Is there a complete gap above band 3 of a centred rectangular lattice with plane group c2mm?

An atom in the infinite continuum has H = −∇² + V with

V = 5 cos x cos y.

The coordinates are the phases bᵢ·r of the conventional cell's reciprocal basis, so ∇² = ∂x² + 1.5∂y², with energies in units of ħ²b₁²/2m. Reciprocal vectors G = (h, j) have integer entries with h + j even, and |G|² = h² + 1.5j². Bound Δ = min E₄(k) − max E₃(k), over the whole Brillouin zone of the primitive cell.

Bounds are rounded outwards (lower ones down, upper ones up), and squared distances are rounded up. Percentages and bounds on Δ come from the printed numbers, unless marked “before rounding” or “by slope”.

Term by term, V ≥ v = −(5×1) = −5. Treated as separate oscillators (uncertified), the wells give Δ ≈ 2.5.

well at (in units of π) | per primitive cell | V | curvatures κ | quanta √(2κ) | lowest level
(0, 1) | 1 | −5.00 | 5.00, 7.50 | 3.16, 3.87 | −1.49

Symmetry and time reversal leave 1/4 of the zone, a quadrilateral with corners Γ = (0, 0), (1, 0), (1, 1/6) and (0, 5/6), where |k|² ≤ 25/24. Plane waves up to a cutoff give upper bounds. On the rest H(k) ≥ d(G) = (|G| − |k|max)² − 5. If every d exceeds 3.3, subtracting Σ V|G⟩⟨G|V/(d − 3.3) over them (Schur) gives a lower matrix, whose levels below 3.3 are lower bounds at every k. Where a coarse search puts the edges, the two matrices give:

G² up to | waves | least d | E₃ at Γ | E₄ at Γ
6 | 9 | (√10 − 1.02)² − 5 ≈ −0.4 | ≤ 1.763, no lower bound | ≤ 2.367, no lower bound
16 | 23 | (√22 − 1.02)² − 5 ≈ 8.5 | [1.5349, 1.5444] | [2.111, 2.124]
38.5 | 51 | (√40 − 1.02)² − 5 ≈ 23.1 | [1.541622, 1.541631] | [2.119760, 2.119766]

With 51 waves, the symmetry points and corners show that Δ ≤ 2.12 − 1.541 = 0.579:

k | levels for V = 0 | lower bands, roughly | E₃ | E₄
Γ | 0, 5/2 (×4) | −1.90, 1.06 | [1.541, 1.542] | [2.119, 2.120]
(1/2, 1/2) | 5/8 (×2), 21/8 (×2) | −1.83, 0.46 | [1.426, 1.427] | [2.197, 2.198]
(1, 0) | 1 (×2), 3/2 (×2) | −1.76, 0.30 | [0.918, 0.919] | [2.948, 2.949]
(1, 1/6) | 25/24 (×3), 49/24 | −1.77, 0.33 | [0.927, 0.928] | [3.034, 3.035]

In between, use that H(k) − |k|² is affine in k. Cut the domain into six cells and freeze the three lowest states of each centre. Their top Ritz value is at least E₃ and convex in k, so the corners prove E₃ ≤ 1.825:

corners | top Ritz value there
Γ, (1/2, 1/12), (1/2, 1/2) | 1.780, 1.273, 1.705
Γ, (1/2, 1/2), (0, 5/12) | 1.825, 1.650, 1.197
Γ, (1, 0), (1/2, 1/12) | 1.799, 0.972, 1.161
(0, 5/12), (1/2, 1/2), (0, 5/6) | 1.186, 1.667, 1.068
(1/2, 1/12), (1, 0), (1, 1/6) | 1.180, 0.944, 0.953
(1/2, 1/12), (1, 1/6), (1/2, 1/2) | 1.243, 0.967, 1.706

For E₄, cut the domain afresh, and in each cell add to the lower matrix a large multiple of the projector on the centre's three lowest states. That has rank three, so the least eigenvalue μ is still at most E₄. For any point c, μ − |k − c|² is concave in k, so its least value at the corners bounds the whole cell. With rounded entries this gives E₄ ≥ 1.749:

corners | μ there | c | squared distance to c | least difference
Γ, (1/2, 0), (1/2, 1/12) | 1.861, 2.871, 2.771 | Γ | 0, 0.250, 0.261 | 1.861
Γ, (1/2, 1/12), (1/2, 1/2) | 1.849, 2.647, 2.153 | (0.13, 0.13) | 0.043, 0.141, 0.343 | 1.806
Γ, (1/2, 1/2), (0, 5/6) | 1.849, 1.990, 2.824 | (0.19, 0.19) | 0.091, 0.241, 0.657 | 1.749
(1/2, 0), (1, 0), (1/2, 1/12) | 2.889, 2.838, 2.772 | (0.69, 0.05) | 0.040, 0.100, 0.038 | 2.734
(1/2, 1/12), (1, 0), (1, 1/6) | 2.730, 2.904, 2.989 | (0.58, 0.07) | 0.007, 0.184, 0.191 | 2.720
(1/2, 1/12), (1, 1/6), (1/2, 1/2) | 2.786, 2.926, 1.946 | (1/2, 1/2) | 0.261, 0.417, 0 | 1.946

Conversely, E₃ ≥ 1.541622 at Γ and E₄ ≤ 2.119766 there too, so Δ ≤ 0.578144. The slack is the distance to that, as a share of its size. Now bisect the worst cell repeatedly, each half keeping its parent's bound if that is better. Here the corner values and distances aren't rounded. For comparison, the last column uses only that √(E + 5) has slope at most 1 in k, with at least as many cells.

cells | max E₃ ≤ | min E₄ ≥ | Δ ≥ | slack | time | Δ ≥, by slope
2 + 2 | 2.263 | 1.649 | −0.614 | 206% | 11 ms | −6.492
6 + 6 | 1.825 | 1.755 | −0.070 | 112% | 38 ms | −3.633
24 + 24 | 1.591 | 2.055 | 0.464 | 20% | 0.2 s | −1.223
100 + 100 | 1.541631 | 2.119760 | 0.578129 | 0.0026% | 0.9 s | −0.019

So 0.578129 ≤ Δ ≤ 0.578144, and the gap is complete. Before rounding, the cutoff's uncertainty in the two levels behind the upper bound makes up nearly all of this interval. Discarding the cells whose bounds rule them out puts the maximum within 0.004 of Γ and the minimum within 0.002 of Γ, up to symmetry. The oscillator estimate is about 4.3 times the gap.

The same proof at other depths gives:

V scaled by | max E₃ | min E₄ | Δ
0.25 | [2.533, 2.535] | [1.881, 1.883] | [−0.654, −0.650]
0.5 | [2.247, 2.248] | [2.348, 2.349] | [0.100, 0.102]
0.75 | [1.932, 1.933] | [2.255, 2.256] | [0.322, 0.324]
1 | [1.541622, 1.541631] | [2.119760, 2.119766] | [0.578129, 0.578144]

The gap opens between 0.25 and 0.5 times this depth.